Torsional levels of 5-methylthiophene-2-carbaldehyde

Let φ be the S–C–C–O dihedral angle of 5-methylthiophene-2-carbaldehyde (SMILES Cc1ccc(C=O)s1). In cm⁻¹, on 2π-periodic functions,

H = −(d/dφ)F(d/dφ) + V, F = 1.7 + 0.05 cos φ + 0.07 cos 2φ,
V = 1941 − 159 cos φ − 1742 cos 2φ − 65 cos 3φ + 25 cos 4φ.

V was fitted to MP2/def2-TZVP energies along a relaxed scan (rms error 3 cm⁻¹), and F to the inverse reduced moment of inertia; the rounded numbers define H. Let E₀ < E₁ < … be the levels whose states are even in φ. Bound the ground level E₀ and the spacings above it, and find what they prove about the shape of 5-methylthiophene-2-carbaldehyde. All claims are about this model, not about experiment.

Bounds, including derived ones, the tabulated min U and any figure marked "at least", are rounded outwards (lower ones down, upper ones up). Percentages come from the printed numbers.

Between 0° and 180°, V peaks at 90° (3708.1). The well at 0° has V = 0.000 and V″ = 7312.00, so its harmonic quantum is √(2·1.82000·7312.00) = 163.143 and its harmonic ground level 81.572. The well at 180° has V = 448.000 and V″ = 5824.00, so its harmonic quantum is √(2·1.72000·5824.00) = 141.543 and its harmonic ground level 518.772.

For any S(φ), Barta's inequality with exp S gives E₀ ≥ min U, where U = V − (FS′)′ − FS′². A cosine series S makes U a polynomial in cos φ, whose minimum is checked by Sturm's theorem.

S = 44.5 cos φ gives U ≈ 292.442 − 109.661 cos φ − 125.871 cos 2φ − 35.574 cos 3φ + 59.654 cos 4φ, with the minima 80.924 at 6° and 281 at 140°.

S = 45.976 cos φ − 0.368 cos 2φ gives a U with the minima 80.9545 at 6° and 81.1239 at 128°.

S = 46.498674 cos φ − 0.0201333 cos 2φ − 0.2107892 cos 3φ gives a U with the minima 81.028289 at 0°, 81.028291 at 10° and 84.430364 at 96°.

cosines in S | best min U found | distance to the upper bound 81.028403, relative to the zero-point energy 81.0 | time
1 | 80.92 | 0.13% | 200 ms
2 | 80.954 | 0.092% | 200 ms
3 | 81.02828 | 0.00015% | 200 ms

Excited levels need another argument. Keep cos mφ for m ≤ M. Within the omitted waves H ≥ 1.62m², and only the first 4 of them couple back, so a finite matrix bounds every level from below. That floor passes E₂ only from m ≈ √(518.4/1.62) = 17.9. The upper ends are Ritz values, and the results after this table use M = 40. Rows that would repeat the one above are left out.

M | E₀ | E₂ | time
8 | [−337, 121] | [172, 878] | 10 ms
16 | [1, 82] | [168, 519] | 20 ms
24 | [81.0271, 81.0289] | [518.3854, 518.3873] | 30 ms
32 | [81.028402, 81.028403] | [518.387165, 518.387166] | 40 ms

In this table Barta's bound with 3 cosines is passed at M = 32. The lowest harmonic level, 81.572, is too high by at least 0.54.

With E₁ in [401.7145, 401.7146], the spacing E₁ − E₀ is 320.68 to 320.69. The same truncation works in the other sector, where the bounds are subtracted before rounding. Among sin mφ, the lowest level is 161.28 to 161.29 above E₀. E₀ is about 3627.1 below the lowest peak, at 90°.

Which levels belong to the well at 180°? A Ritz vector's residual, over the certified distance to the neighbouring levels, bounds the error in any probability (Davis–Kahan), here by 8×10⁻⁶. The weights from 90° to 180°, with its symmetric images, are:

level | energy | weight
E₀ | [81.028402, 81.028403] | ≤ 0.001
E₁ | [401.7145, 401.7146] | ≤ 0.001
E₂ | [518.387165, 518.387166] | ≥ 0.999

So E₂ is the first of these levels to lie mostly in that range, and it is below the well's rim, 3708.1. That conformer of 5-methylthiophene-2-carbaldehyde is 437.35 to 437.36 cm⁻¹ above the ground level. Against the well at 0°, the minima alone would say 448.00, and the harmonic levels 437.20.

Gaps and ratios use the printed bounds unless stated. Intermediate decimals and uncertified values are each rounded from full precision.